Weighted cluster bounds for the spinless t–V model on the simple hexagonal lattice at n = 1/2

Spinless fermions move on an infinite three-dimensional lattice. The bond vectors, in the lattice basis, are of two types:
  α: (1,0,0), (0,1,0), (1,1,0), with t = 1, V = 2
  β (between layers): (0,0,1), with t = 0.25, V = 0.5
Each site has eight bonds.

  H = Σ_bonds [−t T_ij + V q_i q_j],

with T_ij = c†_i c_j + h.c. and q_i = n_i − ½. There are n = 1/2 fermions per site, and e is the ground-state energy per site. How well do clusters of 2 to 14 sites bound e from below?

Bounds are rounded outwards (lower ones down, upper ones up). Unless stated otherwise, gaps and percentages come from the printed numbers.

Single bonds. First write H as a sum of two-site operators h.
  α, 3 per cell: h = −T_12 + 2 q_1 q_2. With N = 0 to 2 fermions the lowest levels are 0.5, −1.5 and 0.5.
  β, 1 per cell: h = −0.25 T_12 + 0.5 q_1 q_2. The levels are 0.125, −0.375 and 0.125.
The minima add, so e ≥ 3 × (−1.5) − 0.375 = −4.8750.

Upper bounds come from trial states. Uncorrelated sites, filled at random, have energy 0. A Hartree–Fock state in a tripled cell (densities that differ by up to 0.45 on equivalent sites) gives e ≤ −1.1731. Separate rods holding 7/12 of the bonds, in matrix-product states of bond dimension 50, give e ≤ −1.0803. A gap is the distance from a lower bound to −1.1731, relative to the energy 1.1731 gained over the uncorrelated sites.

Anderson's clusters. Averaging a ground state over the lattice's symmetries keeps its energy and gives equivalent terms equal means. So if a cluster operator h has the same total coefficient, for each type of term, as one cell of H − μ Σ q_i, then e = ⟨h⟩, which is at least the lowest level λ of h over all sectors of particle number. Each bound has its own best μ, and a cluster's means refer to a mixture of the lowest states of h with the right density. The table gives the lower bound on e when each total is shared equally, and when the shares are optimized. Sites are named by position, so 100 is the site at (1,0,0).
row | sites | shape | bonds | largest sector | equal weights | optimized | gap | seconds
(a) | 000 001 010 | path | 1α 1β | 3 | −4.5082 | −4.5082 | 284% | <0.1
(b) | 000 001 010 110 | triangle, one dangling site | 3α 1β | 6 | −2.5919 | −2.1877 | 86% | <0.1
(c) | 000 001 010 100 110 | two triangles, one dangling site | 5α 1β | 10 | −2.1299 | −1.9185 | 64% | <0.1
(d) | 001 010 011 021 111 121 | three triangles, one dangling site | 7α 1β | 20 | −2.0799 | −1.7935 | 53% | 0.1
(e) | 001 011 101 110 111 121 211 | four triangles, one dangling site | 9α 1β | 35 | −1.9834 | −1.6975 | 45% | 0.2
(f) | 001 011 101 110 111 121 211 221 | six triangles, one dangling site | 12α 1β | 70 | −1.9612 | −1.5768 | 34% | 0.1
(g) | 001 011 021 101 110 111 121 211 221 | seven triangles, one dangling site | 14α 1β | 126 | −1.8673 | −1.5585 | 33% | 0.3
(h) | 001 011 101 110 111 112 121 211 221 | six triangles, two dangling sites | 12α 2β | 126 | −1.8743 | −1.5630 | 33% | 0.1
(i) | 001 011 021 101 110 111 121 211 221 231 | eight triangles, one dangling site | 16α 1β | 252 | −1.8900 | −1.5461 | 32% | 0.6
(j) | 001 011 021 101 110 111 112 121 211 221 | seven triangles, two dangling sites | 14α 2β | 252 | −1.8025 | −1.5397 | 31% | 0.4
(k) | 001 011 021 101 110 111 121 131 211 221 231 321 | eleven triangles, one dangling site | 21α 1β | 924 | −1.8385 | −1.5152 | 29% | 6
(l) | 001 011 021 101 110 111 112 121 131 211 221 231 | ten triangles, two dangling sites | 19α 2β | 924 | −1.7224 | −1.4980 | 28% | 2
(m) | 001 011 021 031 101 111 120 121 131 211 221 231 321 331 | 14 triangles, one dangling site | 26α 1β | 3432 | −1.7938 | −1.4901 | 27% | 10
(n) | 001 011 021 101 110 111 112 120 121 122 131 211 221 231 | ten triangles, two 4-rings | 21α 4β | 3432 | −1.8970 | −1.4831 | 26% | 4
With equal weights (i), (k), (m) and (n) each lose to some smaller cluster. Optimized, (e) with 7 sites beats every equal-weight row. At equal size, optimized (j) beats (i), (l) beats (k) and (n) beats (m) despite having fewer bonds.

Number the sites as listed, from 1. Row (b) has bonds α 13 14 34, β 12. Its optimized weights, at μ = 2.27, round to
  h = −2.09(T_13 + T_14)/2 − 0.91 T_34 − 0.25 T_12 + 4.5(q_1 q_3 + q_1 q_4)/2 + 1.5 q_3 q_4 + 0.5 q_1 q_2 − 0.79 q_1 + 0.18 q_2 − 1.66(q_3 + q_4)/2.
With 0, 1, 2, … fermions the lowest levels are about 2.76, −2.185, −2.192, −2.13, 0.49. The proved minimum gives e ≥ −2.1918. A separate certificate, not shown, has less rounded coefficients, and its own minimum over all particle numbers gives −2.1877.

Row (c) has bonds α 13 14 15 35 45, β 12. Its optimized weights, at μ = 1.33, round to
  h = −1.37(T_13 + T_14)/2 − 0.53 T_15 − 1.1(T_35 + T_45)/2 − 0.25 T_12 + 2.4(q_1 q_3 + q_1 q_4)/2 + 2.58 q_1 q_5 + 1.02(q_3 q_5 + q_4 q_5)/2 + 0.5 q_1 q_2 − 0.62 q_1 + 0.1 q_2 − 0.18(q_3 + q_4)/2 − 0.63 q_5.
The levels are about 2.29, −1.79, −1.922, −1.917, −1.70, 0.96. The proved minimum gives e ≥ −1.9225. A separate certificate with less rounded coefficients gives −1.9185.

Row (d) has bonds α 13 15 34 35 36 46 56, β 23. Its optimized weights, at μ = 1.13, round to
  h = −0.75(T_13 + T_34)/2 − 0.53(T_15 + T_46)/2 − 1.22(T_35 + T_36)/2 − 0.5 T_56 − 0.25 T_23 + 2.19(q_1 q_3 + q_3 q_4)/2 + 0.61(q_1 q_5 + q_4 q_6)/2 + 2.9(q_3 q_5 + q_3 q_6)/2 + 0.3 q_5 q_6 + 0.5 q_2 q_3 − 0.04(q_1 + q_4)/2 + 0.06 q_2 − 0.59 q_3 − 0.56(q_5 + q_6)/2.
The levels are about 2.19, −1.70, −1.794, −1.793, −1.793, −1.58, 1.06. The proved minimum gives e ≥ −1.7939. A separate certificate with less rounded coefficients gives −1.7935.

Row (g) has bonds α 12 14 16 23 26 27 37 46 48 67 68 69 79 89, β 56. In its certificate, at μ = 0.8, h is the sum over rows of the coefficient times the average of the operators.
operators | equal share | mean at equal shares (uncertified) | optimized coefficient, rounded
T_ij on α bonds, total −3:
  T_12, T_79 | 1/7 | 0.56 | −0.16
  T_14, T_89 | 1/7 | 0.50 | −0.16
  T_16, T_69 | 1/7 | 0.27 | −0.7
  T_23, T_37 | 1/7 | 0.50 | −0.18
  T_26, T_67 | 1/7 | 0.21 | −0.88
  T_27 | 1/14 | 0.42 | −0.13
  T_46, T_68 | 1/7 | 0.19 | −0.74
  T_48 | 1/14 | 0.64 | −0.05
q_i q_j on α bonds, total 6:
  q_1 q_2, q_7 q_9 | 1/7 | −0.12 | 0.53
  q_1 q_4, q_8 q_9 | 1/7 | −0.11 | 0.34
  q_1 q_6, q_6 q_9 | 1/7 | −0.03 | 1.53
  q_2 q_3, q_3 q_7 | 1/7 | −0.08 | 0.17
  q_2 q_6, q_6 q_7 | 1/7 | −0.01 | 1.61
  q_2 q_7 | 1/14 | −0.06 | 0.32
  q_4 q_6, q_6 q_8 | 1/7 | −0.01 | 1.32
  q_4 q_8 | 1/14 | −0.15 | 0.18
q_i, total −0.8:
  q_1, q_9 | 2/9 | 0.05 | −0.12
  q_2, q_7 | 2/9 | −0.09 | −0.28
  q_3 | 1/9 | 0.03 | −0.02
  q_4, q_8 | 2/9 | −0.03 | −0.1
  q_5 | 1/9 | 0.19 | 0
  q_6 | 1/9 | −0.08 | −0.28
The terms that leave no choice add −0.25 T_56 + 0.5 q_5 q_6.
The levels are about 2.02, −1.15, −1.45, −1.556, −1.557, −1.564, −1.561, −1.51, −1.40, 1.22. The proved minimum gives e ≥ −1.5644. A separate certificate with less rounded coefficients gives −1.5585. Equal weights let ⟨T_48⟩ exceed ⟨T_46⟩ by 0.45, and the optimum brings both to about 0.37.

Reweighting (g) gains 0.3088, or 44% of its gap at equal weights. By the unrounded bounds of separate runs, reweighting only T_ij gives 58% of that gain, only q_i q_j gives 52% and only q_i gives 13%. Reweighting all but T_ij gives 63%, all but q_i q_j gives 72% and all but q_i gives 96%.

The gap 0.3854 of (g) splits among the terms of H by the difference of their uncertified means:
term | coefficient per site | mean in the bound | in the best trial state | part of the gap
T_ij on α bonds | −3 | 0.3708 | 0.2952 | 0.2268
T_ij on β bonds | −0.25 | 0.2584 | 0.0522 | 0.0516
q_i q_j on α bonds | 6 | −0.0571 | −0.0439 | 0.0792
q_i q_j on β bonds | 0.5 | −0.0783 | −0.0228 | 0.0278

Result: −1.4831 ≤ e ≤ −1.1731, a gap of 26%. The lower bound comes from row (n), by a separate certificate that is not shown.